Finite-size gap criteria for an anisotropic spin-½ ladder with an exact ground state

On an infinite chain with the rung singlet |s⟩ and the rung triplets |+⟩, |0⟩, |−⟩, Ω has amplitudes ⋯A(s₁)A(s₂)⋯, where
A(s) = [[3,0], [0,3]]
A(+) = [[0,2], [0,0]]
A(0) = [[2,0], [0,−2]]
A(−) = [[0,0], [−1,0]]
In H = Σhᵢ, each h projects 2 adjacent sites on the kernel of their density matrix in Ω. Bound the bulk gap Δ.

All bounds are rounded outwards (lower ones down, upper ones up). The percentage width comes from the printed bounds, as does the factor after “at least”, which is rounded down.

The entries of A(s₁)A(s₂) give the 2-site states that occur in Ω:
(1,1): 9|ss⟩ + 6|s0⟩ − 2|+−⟩ + 6|0s⟩ + 4|00⟩
(1,2): 6|s+⟩ + 6|+s⟩ − 4|+0⟩ + 4|0+⟩
(2,1): −3|s−⟩ + 2|0−⟩ − 3|−s⟩ − 2|−0⟩
(2,2): 9|ss⟩ − 6|s0⟩ − 6|0s⟩ + 4|00⟩ − 2|−+⟩
They span 4 of 16 dimensions. Products of length 1 span all 2×2 matrices and 2 sites have exactly 4 zero-energy states. So on any longer stretch those differ only by their end indices, and Ω is the infinite chain's only one. The range of h is the orthogonal complement, spanned by these orthogonal vectors (squared norms in brackets):
φ₁ = |++⟩ (1)
φ₂ = |−−⟩ (1)
φ₃ = |s0⟩ − |0s⟩ (2); φ₄ = 2|+−⟩ + |00⟩ + 2|−+⟩ (9); φ₅ = 2|ss⟩ + |+−⟩ − 4|00⟩ + |−+⟩ (22); φ₆ = |s0⟩ + 6|+−⟩ + |0s⟩ − 6|−+⟩ (74)
φ₇ = |s+⟩ − |+s⟩ (2); φ₈ = |+0⟩ + |0+⟩ (2); φ₉ = 2|s+⟩ + 2|+s⟩ + 3|+0⟩ − 3|0+⟩ (26)
φ₁₀ = |s−⟩ − |−s⟩ (2); φ₁₁ = |0−⟩ + |−0⟩ (2); φ₁₂ = 2|s−⟩ + 3|0−⟩ + 2|−s⟩ − 3|−0⟩ (26)

H² is H plus anticommutators, and only those of overlapping terms can be negative. Projectors obey {h₁,h₂} ≥ −c(h₁ + h₂), where c² is the largest eigenvalue x < 1 of h₁h₂. Its distinct blocks with such an x above 0, with the inner products of the unnormalized vectors:
On the 20 states connected to |sss⟩ h₁ and h₂ have ranks 14 and 14; x = 0.230
On the 15 states connected to |ss+⟩ h₁ and h₂ have ranks 11 and 11; x = 0.227
φ₁|s⟩, φ₁|0⟩, φ₇|+⟩, φ₈|+⟩, φ₉|+⟩ against |s⟩φ₁, |0⟩φ₁, |+⟩φ₇, |+⟩φ₈, |+⟩φ₉: [[0,0,−1,0,2], [0,0,0,1,3], [1,0,−1,0,−2], [0,1,0,1,−3], [2,−3,2,3,−5]]; (676x − 25)(x − 1)⁴ = 0; x = 25/676
So c ≤ 0.48: H² ≥ (1 − 2c)H gives Δ ≥ 0.04.

Finite-size criteria. Let εₘ be the least nonzero level of m consecutive terms. Here ε₂ ≥ 0.5205, so for weights wⱼ the translates of (Σwⱼhⱼ)² sum to at least ε₂(Σwⱼ)²H/2, by Cauchy–Schwarz. That sum counts the products of terms n apart with weight qₙ = Σwⱼwⱼ₊ₙ. Compared with q₁H², it lacks only products of commuting terms, which are ≥ 0, and h² = h bounds its excess.
Knabe's flat weights: w = (1, 1), q = (2, 1), so H² + H ≥ (2²/2)·0.5205H, and Δ ≥ 0.041.

The transfer map E(X) = ΣA(s)XA(s)ᵀ is [[13,4], [1,13]] on X₁₁,X₂₂ and 5 on X₁₂ (likewise transposed). From (x − 5)²(x − 11)(x − 15) = 0 its top eigenvalue is λ = 15, with left eigenvector L = diag(1, 2) and right R = diag(2, 1). The next in modulus is 11, so the correlation length is 3.22.

Upper bound. Superpose, with phases zˣ = e^(ikx), the states in which site x has B in place of A, where B(s) = 3e₁₁, B(+) = 0, B(0) = 2e₁₁, B(−) = −e₂₁ in matrix units eᵢⱼ. A term of H feels only the copies with B under it, and each φ with N ≠ 0 contributes:
φ | N = ⟨φ|BA + zAB⟩ | tr(N†LNR)/‖φ‖²
φ₄ | 4e₁₁ − 4e₂₂ | 64/9
φ₅ | 2e₁₁ − 2e₂₂ | 8/11
φ₆ | 12e₁₁ + 12e₂₂ | 288/37
φ₇ | 6e₁₂ | 18
φ₈ | 4e₁₂ | 8
φ₁₀ | 3e₂₁ | 18
φ₁₁ | −2e₂₁ | 8
The sum 67.622, over λ²tr(LR) = 900, is the energy per site: 0.07514 at k = 0. Less their component 1/2 along Ω, copies 0,1,2,3 sites apart overlap by 1/4, 11/60, 121/900, 0.0986, and the Fourier sum of all overlaps is the squared norm per site, 13/8. So Δ ≤ 0.0463. The single mode Σₓe^(ikx)(Oₓ − ⟨O⟩)Ω with O = |s⟩⟨0| and k = 0 gives 0.131. Optimizing B on 1, 2, 3, 4 sites (12, 48, 192, 768 parameters, 5 s) gives Δ ≤ 0.04624, 0.04624, 0.04624, 0.04624 at k = 0.

The lower bounds from each length follow. A semidefinite program also finds a γ for which H² − γH splits into positive m-term pieces and positive distant products, so Δ ≥ γ.
m | largest matrix | εₘ ≥ | Knabe | unknowns in the program | γ | seconds
2 | 20 | 0.5205 | 0.041 | 24 | 0.0437 | 0.05
3 | 70 | 0.3243 | none | 425 | 0.04542 | 0.3
4 | 252 | 0.2278 | none | – | not run | 0.1
5 | 924 | 0.1737 | none | – | not run | 3

So 0.04542 ≤ Δ ≤ 0.04624, a width of 1.8% of the upper bound. The level ε₅ exceeds Δ by a factor of at least 3.7.

Multiplying A(s) by t and rebuilding h gives these brackets, from γ on 3 terms and B on 3 sites:
t | correlation length | Δ
1/3 | 1.18 | 0.240 to 0.270
1/2 | 1.51 | 0.184 to 0.186
1 | 3.22 | 0.0454 to 0.0463
2 | 9.99 | 0.00247 to 0.00499
3 | 21.2 | 0 to 0.00111